4 to 40 fermions held together by springs and a Gaussian core

N identical fermions move in the three-dimensional continuum at zero total momentum, with H = Σpᵢ²/2m + Σv(rᵢⱼ) over all pairs and v(r) = r² + 8 exp(−(r/0.5)²). Units are ħ = m = 1. They have two spin states. Bound the bottom E of the spectrum when these hold 2 + 2, 5 + 5, 9 + 8 or 20 + 20 particles.

Bounds are rounded outwards (lower ones down, upper ones up), with each boson energy in the summary rounded up. Gaps come from the printed numbers.

Pairs. At zero total momentum H is the sum over pairs of ap² + v with a = 2/N (Hall–Post), so an even pair is above that operator's lowest even level, and an odd pair above its lowest odd one. Even pairs outnumber odd ones by at most Σ(column − row) over the Young diagram whose columns are the spin populations.
Stars. H is also half the sum, over each choice of a central particle, of the others moving independently around it in ap² + v with a = 1/(N − 1) (Lévy-Leblond). They must fill its levels by Pauli's rule. Let Fₙ be the sum of the lowest n states; labels such as 1p count the levels within a partial wave. A spin state with n particles then contributes [(N − n)Fₙ + nFₙ₋₁]/2.
Upper bounds come from determinants of oscillator orbitals, the lowest being exp(−r²/2s), filled in the order x, y, z, xx, xy, xz, yy, …. With Q quanta, their internal kinetic energy is (Q + (3/2)(N − 1))/2s, and their potential energy is a sum of Talmi integrals Iₖ, the means of v in the densities r²ᵏ exp(−r²/2s). As v is convex in r², any tangent α + λr² lies below it, and that solvable problem bounds E from the same side (envelope theory).

N = 2 + 2. At a = 1/2 the even and odd levels are at least 2.811 and 3.754. The diagram gives 0, so at least 3 of the 6 pairs are odd, and E ≥ 3 × 2.811 + 3 × 3.754 ≥ 19.69. At a = 1/3 the lowest states are at or above 2.504 (1s) and 3.176 (1p ×3), so E ≥ 2 F₂ + 2 F₁ = 2 × 5.680 + 2 × 2.504 ≥ 16.36. The determinant has Q = 2 and ⟨H⟩ = 3.25/s + (11/4)I₀ + (5/2)I₁ + (3/4)I₂. At s = 0.432, I₀, I₁, … ≈ 2.1465, 2.3509, 3.0668, so ⟨H⟩ ≈ 7.523 + 14.080 and E ≤ 21.61. The tangent at r = 1.26 has α ≈ 0.1027 and λ ≈ 0.9441, so E ≥ 6α + 6.5√(8λ) ≥ 18.47.

N = 5 + 5. At a = 1/5 the even and odd levels are at least 2.202 and 2.627. The diagram gives −15, so at least 30 of the 45 pairs are odd, and E ≥ 15 × 2.202 + 30 × 2.627 ≥ 111.8. At a = 1/9 the lowest states are at or above 1.937 (1s), 2.180 (1p ×3) and 2.600 (1d ×5), so E ≥ 5 F₅ + 5 F₄ = 5 × 11.077 + 5 × 8.477 ≥ 97.7. The determinant has Q = 10 and ⟨H⟩ = 11.75/s + (689/64)I₀ + (429/16)I₁ + (23/32)I₂ + (81/16)I₃ + (105/64)I₄. At s = 0.304, I₀, I₁, … ≈ 2.170, 1.887, 2.235, 2.767, 3.353, so ⟨H⟩ ≈ 38.7 + 95.1 and E ≤ 133.8. The tangent at r = 1.14 has α ≈ 0.2740 and λ ≈ 0.8232, so E ≥ 45α + 23.5√(20λ) ≥ 107.6.

N = 9 + 8. At a = 2/17 the even and odd levels are at least 1.960 and 2.217. The diagram gives −56, so at least 96 of the 136 pairs are odd, and E ≥ 40 × 1.960 + 96 × 2.217 ≥ 291.2. At a = 1/16 the lowest states are at or above 1.741 (1s), 1.879 (1p ×3) and 2.134 (1d ×5), so E ≥ 4 F₉ + 9 F₈ + 4 F₇ = 4 × 18.048 + 9 × 15.914 + 4 × 13.780 ≥ 270.5. The determinant has Q = 24 and ⟨H⟩ = 24/s + (187/8)I₀ + (619/8)I₁ − (95/8)I₂ + (305/8)I₃ + 9I₄. At s = 0.248, I₀, I₁, … ≈ 2.296, 1.760, 1.910, 2.290, 2.748, so ⟨H⟩ ≈ 96.8 + 279.2 and E ≤ 376.0. The tangent at r = 1.09 has α ≈ 0.3972 and λ ≈ 0.7238, so E ≥ 136α + 48√(34λ) ≥ 292.1.

N = 20 + 20. At a = 1/20 the even and odd levels are at least 1.677 and 1.789. The diagram gives −360, so at least 570 of the 780 pairs are odd, and E ≥ 210 × 1.677 + 570 × 1.789 ≥ 1371. At a = 1/39 the lowest states are at or above 1.523 (1s), 1.580 (1p ×3), 1.692 (1d ×5), 1.850 (1f ×7) and 2.049 (1g ×9), so E ≥ 20 F₂₀ + 20 F₁₉ = 20 × 35.869 + 20 × 33.820 ≥ 1393. The determinant has Q = 90 and ⟨H⟩ = 74.25/s + ⟨V⟩. At s = 0.181, ⟨H⟩ ≈ 410.2 + 1578.4 and E ≤ 1989. The tangent at r = 1.05 has α ≈ 0.5261 and λ ≈ 0.6110, so E ≥ 780α + 148.5√(80λ) ≥ 1448.

Summary. The first bound puts every pair in the even level. The gap is between the best lower bound and the upper one, relative to the trial state's kinetic energy.
N | no Pauli rule | parity | stars | envelope | upper bound | gap
2 + 2 | 16.86 | 19.69 | 16.36 | 18.47 | 21.61 | 26% (parity)
5 + 5 | 99.0 | 111.8 | 97.7 | 107.6 | 133.8 | 57% (parity)
9 + 8 | 266.5 | 291.2 | 270.5 | 292.1 | 376.0 | 87% (envelope)
20 + 20 | 1308 | 1371 | 1393 | 1448 | 1989 | 132% (envelope)
Subtracting the energy of a Gaussian state of as many bosons proves that antisymmetry costs at least 19.69 − 17.79 = 1.90 for N = 4; for the rest it proves nothing.